Casimir bounds for Fe₈Mn₄ as a 12-site fragment of the kagome lattice

Sites 1, 3, 9, 10 are Mn³⁺ (s = 2); sites 2, 4…8, 11, 12 are Fe³⁺ (s = 5/2). H = Σ J Sᵢ·Sⱼ over 16 bonds (model values, cm⁻¹):
J = 30 on 2–4, 4–6, 4–7, 5–6, 6–7, 7–8, 11–12
J = 20 on 1–2, 1–4, 2–3, 5–9, 6–9, 7–10, 8–10, 9–11, 10–12
Bound E₀, the lowest of its 1.0×10⁹ energies, by splitting H into solvable pieces.

Bounds, including those in the coupled state's steps, are rounded outwards (lower ones down, upper ones up). Gaps, the slack and its shares come from the printed numbers.

If H is a sum of pieces, E₀ is at least the sum of their lowest eigenvalues. S(A) sums the spins on the sites A, so S(A)² = Σ s(s+1) + 2Σ Sᵢ·Sⱼ. Two such spins of sizes a and b, coupled to c (written a ⊗ b → c), have S(A)·S(B) = [c(c+1) − a(a+1) − b(b+1)]/2. Images are under (5 8)(6 7)(9 10)(11 12).

Minimizing each bond, E₀ ≥ −9×20×2×(5/2 + 1) − 7×30×(5/2)×(5/2 + 1) = −3097.5. That would need S₄·S(1,2,6,7) = −7 − 3×8.75 = −33.25, below its minimum −26.25.

A star is a site with some of its neighbours. A linear program shares the couplings among stars:
  15 S₄·S(1,2,6,7) ≥ −15×(5/2)×(19/2 + 1) = −393.75
  15 S₆·S(4,5,7,9) ≥ −15×(5/2)×(19/2 + 1) = −393.75; likewise S₇·S(4,6,8,10)
  15 S₂·S(1,3,4) ≥ −15×(5/2)×(13/2 + 1) = −281.25
  5 S₉·S(5,6,11) ≥ −5×2×(15/2 + 1) = −85; likewise S₁₀·S(7,8,12)
  5 S₁·S(2,4) ≥ −5×2×(5 + 1) = −60
  15 S₅·S(6,9) ≥ −15×(5/2)×(9/2 + 1) = −206.25; likewise S₈·S(7,10)
  15 S₁₁·S(9,12) ≥ −15×(5/2)×(9/2 + 1) = −206.25; likewise S₁₂·S(10,11)
  5 S₂·S₃ ≥ −5×2×(5/2 + 1) = −35
Pairs in several pieces get their full J: 15 + 5 = 20 on 1–2, 1–4, 2–3, 5–9, 6–9, 9–11; 2×15 = 30 on 2–4, 4–6, 5–6, 6–7, 11–12 (and pairs equivalent by symmetry). So E₀ ≥ −393.75 − 2×393.75 − 281.25 − 2×85 − 60 − 2×206.25 − 2×206.25 − 35 = −2552.5. No weights do better: ⟨Sᵢ·Sⱼ⟩ = −5.5 on 1–2, 5–9, 8–10; −6.5 on 1–4, 9–11, 10–12; −7 on 2–3; −6.25 on 2–4, 6–7; −6.75 on 4–6, 4–7; −8.25 on 5–6, 7–8; −5 on 6–9, 7–10; −7.25 on 11–12 obeys all such inequalities at this energy. But it makes S(4,6,7)² = 26.25 + 2×(−2×6.75 − 6.25) = −13.25, below its minimum 0.75.

Adding triangles:
  10 S(1,2,4)² ≥ 0
  10 S₂·S(3,4) ≥ −10×(5/2)×(9/2 + 1) = −137.5
  15 S(4,6,7)² ≥ 15×(1/2)×(3/2) = 11.25
  10 S(5,6,9)² ≥ 0; likewise S(7,8,10)²
  15 S₁₁·S(9,12) ≥ −15×(5/2)×(9/2 + 1) = −206.25; likewise S₁₂·S(10,11)
  10 S₂·S₃ ≥ −10×2×(5/2 + 1) = −70
  10 S₅·S₆ ≥ −10×(5/2)×(5/2 + 1) = −87.5; likewise S₇·S₈
  5 S₉·S₁₁ ≥ −5×2×(5/2 + 1) = −35; likewise S₁₀·S₁₂
Pairs in several pieces get their full J: 2×10 = 20 on 2–3; 20 + 10 = 30 on 2–4, 5–6; 15 + 5 = 20 on 9–11; 2×15 = 30 on 11–12 (and pairs equivalent by symmetry). Subtract the squares' s(s+1) terms, 30×6 + 105×8.75 = 1098.75. So E₀ ≥ −137.5 + 11.25 − 2×206.25 − 70 − 2×87.5 − 2×35 − 1098.75 = −1952.5.

S(A)², S(B)² and S(A)·S(B) commute, so mixed pieces are solvable too, bonded or not:
  20 S₁·S(2,4) + 15 S(2,4)² is least at 2 ⊗ 2 → 0: 20×(−6) + 15×6 = −30
  15 S(4,6,7)² ≥ 15×(1/2)×(3/2) = 11.25
  20 S₉·S(5,6) + 15 S(5,6)² is least at 2 ⊗ 2 → 0: 20×(−6) + 15×6 = −30 [2 images]
  15 S₁₁·S(9,12) ≥ −15×(5/2)×(9/2 + 1) = −206.25; likewise S₁₂·S(10,11)
  20 S₂·S₃ ≥ −20×2×(5/2 + 1) = −140
  5 S₉·S₁₁ ≥ −5×2×(5/2 + 1) = −35; likewise S₁₀·S₁₂
Pairs in several pieces get their full J: 15 + 5 = 20 on 9–11; 2×15 = 30 on 11–12 (and pairs equivalent by symmetry). Subtract the squares' s(s+1) terms, 135×8.75 = 1181.25. So E₀ ≥ −30 + 11.25 − 2×30 − 2×206.25 − 140 − 2×35 − 1181.25 = −1882.5.

Any state's mean energy bounds E₀ from above. A collinear state with 2, 5, 7, 10, 11 down frustrates 1–4, 4–6, 6–9, 7–10 and gives −6×187.5 − 6×100 + 3×100 + 187.5 = −1237.5. In a coupled state Sᵢ acts as gᵢS(A) (projection theorem), with g = 1 at first. Joining A to B adds the energy K times the product S(A)·S(B), where K = Σ J gᵢgⱼ over the bonds between them:
  Align S(1,7) to 9/2: g = 4/9 for s = 2 and 5/9 for s = 5/2.
  Align S(9,12) to 9/2: g = 4/9 for s = 2 and 5/9 for s = 5/2.
  Align S(10,11) to 9/2: g = 4/9 for s = 2 and 5/9 for s = 5/2.
  S(1,7) with S₈, 9/2 ⊗ 5/2 → 2: product (6 − 24.75 − 8.75)/2 = −13.75, K = 30×(5/9) = 50/3, energy −1375/6; g scales by (24.75 − 13.75)/6 = 11/6 and −5/6.
  S(1,7,8) with S₄, 2 ⊗ 5/2 → 5/2: product (8.75 − 6 − 8.75)/2 = −3, K = 20×(22/27) + 30×(55/54) = 1265/27, energy −1265/9; g scales by (6 − 3)/8.75 = 12/35 and 23/35.
  S(9,12) with S(10,11), 9/2 ⊗ 9/2 → 0: product (0 − 24.75 − 24.75)/2 = −24.75, K = 2×20×(4/9)×(5/9) + 30×(5/9)×(5/9) = 1550/81, energy −8525/18.
  S(1,4,7,8) with S₅, 5/2 ⊗ 5/2 → 5: product (30 − 8.75 − 8.75)/2 = 6.25, K = 0, energy 0; g scales by 1/2 and 1/2.
  S(1,4,5,7,8) with S₆, 5 ⊗ 5/2 → 5/2: product (8.75 − 30 − 8.75)/2 = −15, K = 30×(23/70) + 30×(1/2) + 30×(11/63) = 632/21, energy −3160/7; g scales by (30 − 15)/8.75 = 12/7 and −5/7.
  S(1,4…8) with S₃, 5/2 ⊗ 2 → 9/2: product (24.75 − 8.75 − 6)/2 = 5, K = 0, energy 0; g scales by (8.75 + 5)/24.75 = 5/9 and 4/9.
  S(1,3…8) with S₂, 9/2 ⊗ 5/2 → 2: product (6 − 24.75 − 8.75)/2 = −13.75, K = 20×(176/1323) + 20×(4/9) + 30×(46/147) > 20.9372, energy < −287.88.
So E₀ ≤ −1375/6 − 1265/9 − 8525/18 − 3160/7 − 287.88 < −1582.6, with S = 2 carried by S(1…8).

method | certified E₀ | relative gap to −1689.6
16 bonds | ≥ −3097.5 | 83%
+ 50 stars | ≥ −2552.5 | 51%
+ 4 triangles | ≥ −1952.5 | 16%
9 pieces as above | ≥ −1882.5 | 11%
best mixed pieces found on pairs, ≤ 6 connected sites, stars or bicliques (0.7 s) | ≥ −1862.6 | 10%
SDP, ⟨O†O⟩ ≥ 0 for O linear in the spins (38 moments, <0.1 s) | ≥ −1998.5 | 18%
SDP, O quadratic (1185 moments, 1 s) | ≥ −1732.5 | 2.5%
collinear | ≤ −1237.5 | 27%
coupled | ≤ −1582.6 | 6.3%
matrix-product state (80 multiplets kept, S = 2, 6 s) | ≤ −1689.6 | 0

Uncertified ⟨Sᵢ·Sⱼ⟩, averaged over images, in the matrix-product state (coupled state in brackets): −2.21 (−1.83) on 1–2, −1.41 (−2.44) on 1–4, −6.07 (−6.11) on 2–3, −6.11 (−4.30) on 2–4, −3.55 (−3.99) on 4–6, −6.89 (−7.57) on 5–6, −3.37 (0.00) on 5–9, −3.72 (−2.62) on 6–7, 0.60 (0.00) on 6–9, −5.93 (−6.11) on 9–11, −7.56 (−7.64) on 11–12. The last split's slack, −1689.6 + 1882.5 = 192.9, divides among its pieces by how far their means in that state (from unrounded correlations) exceed their minima:
piece | mean | minimum | share with images
20 S₉·S(5,6) + 15 S(5,6)² | 0.4 | −30 | 32%
15 S(4,6,7)² | 69 | 11.25 | 30%
20 S₁·S(2,4) + 15 S(2,4)² | 7 | −30 | 19%
20 S₂·S₃ | −121.4 | −140 | 10%
5 S₉·S₁₁ | −29.6 | −35 | 6%
15 S₁₁·S(9,12) | −202.3 | −206.25 | 4%
Rounding makes the shares total 101%.